An electron in an orthorhombic nanocrystal with 16 facets

In nm, the crystal is cut out by x ≤ 3, z ≤ 3, x + y ≤ 5 and x + y + z ≤ 6, with their images under all sign changes. Bound the lowest eigenvalue λ of the continuum −∇² with hard walls, and the confinement energy 38.1λ/m meV for an effective mass of m = 0.1 electron masses.

Bounds are rounded outwards (lower ones down, upper ones up). Gaps, percentages and energies in meV come from the printed bounds.

facet | copies | corners | area | distance from (0, 0, 0) | copies×area/distance
x = 3 | 2 | (3, −2, −1), (3, 0, −3), (3, 2, −1), (3, 2, 1), (3, 0, 3), (3, −2, 1) | 16 | 3 | 32/3
z = 3 | 2 | (0, −3, 3), (3, 0, 3), (0, 3, 3), (−3, 0, 3) | 18 | 3 | 12
x + y = 5 | 4 | (3, 2, −1), (0, 5, −1), (0, 5, 1), (3, 2, 1) | 6√2 | 5√2/2 | 48/5
x + y + z = 6 | 8 | (3, 2, 1), (0, 5, 1), (0, 3, 3), (3, 0, 3) | 6√3 | 2√3 | 24

The volume is 32 + 36 + 40 + 96 = 204, and a ball of that volume has a lower level (Faber–Krahn), so λ ≥ 0.7400. A trial state that is constant on scaled copies of the surface gives λ ≤ π²Σ(area/distance)/(3×volume) ≈ π²×56.267/(3×204.00), at most 0.9075.

The section at height z or −z has the area S = 42 for 0 ≤ z ≤ 1 and 54 − 12z for 1 ≤ z ≤ 3. By Faber–Krahn in the plane it costs at least V = (2.4048255…)²π/S, so the lowest level of −f″ + Vf is a lower bound. With each slab's least V, integrate −f″ + Vf = 0.732f downwards from f(3) = 0:

down to z | largest S | V ≥ | −f′/f
2.8 | 20.40 | 0.890 | 5.01
2.6 | 22.80 | 0.796 | 2.51
2.4 | 25.20 | 0.720 | 1.67
2.2 | 27.60 | 0.658 | 1.24
2 | 30.00 | 0.605 | 0.973
1.8 | 32.40 | 0.560 | 0.785
1.6 | 34.80 | 0.522 | 0.642
1.4 | 37.20 | 0.488 | 0.525
1.2 | 39.60 | 0.458 | 0.426
1 | 42.00 | 0.432 | 0.337
0.8 | 42.00 | 0.432 | 0.259
0.6 | 42.00 | 0.432 | 0.189
0.4 | 42.00 | 0.432 | 0.124
0.2 | 42.00 | 0.432 | 0.062
0 | 42.00 | 0.432 | 0.0018

With no node and f still growing at the middle, λ ≥ 0.732. Among states even under x → −x, y → −y and z → −z, Liu's Crouzeix–Raviart bound (8720 faces) puts the first two levels above 0.755 and 1.95. Given the second, Lehmann–Goerisch turns each Ritz upper bound into a lower one, here with polynomials on 58 tetrahedra:

degree | functions | lower | upper | gap/upper | time
2 | 80 | 0.787 | 0.804 | 2.1% | 10 ms
3 | 265 | 0.79316 | 0.79401 | 0.11% | 30 ms
4 | 624 | 0.79346 | 0.79363 | 0.021% | 50 ms
6 | 2096 | 0.793537 | 0.793560 | 0.0029% | 0.3 s

With 0.793537 ≤ λ ≤ 0.793560, the energy is 302.337 to 302.347 meV, of which Faber–Krahn proves 93% and the slices 92%. The lowest level that is odd under x → −x lies in [1.72023, 1.72096], by the same method, so it is 353.06 to 353.35 meV higher. The lowest level that is odd under y → −y lies in [1.42143, 1.42187], by the same method, so it is 239.21 to 239.40 meV higher. The lowest level that is odd under z → −z lies in [1.69719, 1.69768], by the same method, so it is 344.28 to 344.48 meV higher.